Completing the square for Li₆H¹⁸⁺ as a piece of the body-centred cubic lattice

Nuclei 1–7, of charges 3, 3, 1, 3, 3, 3, 3, are fixed at (0,2,1), (1,1,0), (1,1,2), (1,3,2), (2,0,1), (2,2,3) and (3,1,2), in units of 0.6/√3. An electron in ℝ³, at distances r₁, …, r₇ from them, has H = −½Δ − 3/r₁ − 3/r₂ − 1/r₃ − 3/r₄ − 3/r₅ − 3/r₆ − 3/r₇ in atomic units. We bound its ground energy E from below by an inequality that holds point by point.

Bounds are rounded outwards (lower ones down, upper ones up), and the proved floor on W also leaves a small margin. Gaps, and the percentages of them closed, come from the printed numbers.

For any real vector field F, ‖∇ψ + Fψ‖² ≥ 0 shows that E is at least the infimum of W = V + ½div F − ½|F|², V being H's potential. With unit vectors uᵢ pointing away from the nuclei, div uᵢ = 2/rᵢ. So F = 3u₁ + 3u₂ + u₃ + 3u₄ + 3u₅ + 3u₆ + 3u₇ cancels V exactly, but reaches |F| = 19 far away and proves only E ≥ −180.5.

The point group C₃v makes the sites within {1,5,6} and {2,4,7} equivalent. The distances are
site | to 1 | to 2 | to 3 | to 4 | to 5 | to 6 | to 7
1 | 0 | 0.6 | 0.6 | 0.6 | 0.980 | 0.980 | 1.15
2 | 0.6 | 0 | 0.693 | 0.980 | 0.6 | 1.15 | 0.980
3 | 0.6 | 0.693 | 0 | 0.693 | 0.6 | 0.6 | 0.693

Keep those cusps but let F = Σ fᵢuᵢ weaken with tᵢ = rᵢ/(rᵢ + 0.6). Then V + ½div F = Σ [(fᵢ − Zᵢ)/rᵢ + ½uᵢ·∇fᵢ], Zᵢ being the charges. Tuning the coefficients, and then searching among round ones nearby, gives
f₁ = 3 − 8t₁ − 9t₁² + 2.4t₁(t₂+t₄) + 1.2t₁t₃ + 3.3t₁(t₅+t₆) + 0.6t₁t₇,
f₂ = 3 − 2.9t₂ − 6.5t₂² + 4.4t₂(t₁+t₅) + 0.2t₂t₃ + 0.7t₂(t₄+t₇) − 3.4t₂t₆,
f₃ = 1 − 4.5t₃ − 1.9t₃² + 1.6t₃(t₁+t₅+t₆) + 2.9t₃(t₂+t₄+t₇),
and the others by symmetry. Far away every t is 1, so Σ fᵢ = 3×(−0.8) + 3×0.6 + 8.1 = 7.5 and W = −28.125. At some nearer points, in floating point, with W from the two rounded columns before it:
point | all tᵢ | all fᵢ | V + ½div F | ½F² | W
centroid | 0.49 0.49 0.30 0.49 0.49 0.49 0.49 | 0.01 1.66 1.47 1.66 0.01 0.01 1.66 | −29.590 | 0.032 | −29.622
midway 1–2 | 0.33 0.33 0.49 0.56 0.56 0.63 0.63 | 1.67 2.21 1.69 1.10 −0.68 −1.48 1.62 | −25.839 | 1.742 | −27.581
midway 1–3 | 0.33 0.49 0.33 0.49 0.56 0.56 0.60 | 1.60 1.42 1.59 1.42 −0.77 −0.77 1.63 | −27.553 | 1.741 | −29.294
midway 2–3 | 0.45 0.37 0.37 0.56 0.45 0.59 0.56 | 0.47 2.10 1.55 1.42 0.47 −1.07 1.42 | −28.579 | 0.702 | −29.281
midway 2–4 | 0.37 0.45 0.45 0.45 0.56 0.56 0.59 | 1.34 1.73 1.60 1.73 −0.78 −0.78 1.67 | −27.956 | 1.475 | −29.431
At a nucleus W stays finite, but can depend on the direction of approach: −27.84 ± 0.62 at 1, −26.81 ± 1.42 at 2 and −27.24 ± 1.67 at 3. The lowest value that a search finds is −29.788, at the distances 0.14, 0.66, 0.57, 0.66, 0.99, 0.99, 1.2 from the nuclei. Points prove nothing between them, so interval arithmetic covers space, up to symmetry, with about 100000 boxes, and proves W ≥ −29.8 in all of them and beyond. Hence E ≥ −29.8.

W is concave in the coefficients, so tuning them is a convex problem. The proved floors below come from unrounded coefficients, tuned with a penalty on their size and a margin far away to spare boxes; the last column is the optimum without those, on sample points and uncertified. If ten million boxes give no proof, the penalty is raised, and the table counts only the last try. Gaps are measured from the top of −28.837 ≤ E ≤ −28.809, which 14 Sturmian shells give in 1.9 s.
terms in fᵢ | coefficients | E ≥ | gap/(−E) | boxes | time | optimum
tᵢ | 3 | −41 | 42% | 3000 | 0.4 s | −40.6
up to tᵢ² | 6 | −38.1 | 32% | 300000 | 0.9 s | −37.8
up to tᵢ⁴ | 12 | −31.8 | 10% | 90000 | 0.7 s | −31.6
up to tᵢ², tᵢtⱼ | 16 | −29.62 | 2.8% | 300000 | 2.2 s | −29.51
up to tᵢ³, tᵢtⱼ | 19 | −29.21 | 1.4% | 900000 | 5.1 s | −29.19
up to tᵢ⁴, tᵢtⱼ, tᵢ²tⱼ, tᵢtⱼ² | 42 | −28.99 | 0.63% | 9000000 | 49 s | −28.92

From the optimum −37.8, two more powers of tᵢ close 69% of the gap, and the products tᵢtⱼ instead close 92%. Leaving out one product and its symmetric partners lowers the optimum −29.51 to −29.77 for t₁t₂ (0.6 apart) and −29.70 for t₁t₃ (0.6 apart), but widens the fourth row's optimal gap by under a fifth for t₁t₅ (0.980 apart), t₁t₇ (1.15 apart), t₂t₃ (0.693 apart) or t₂t₄ (0.980 apart).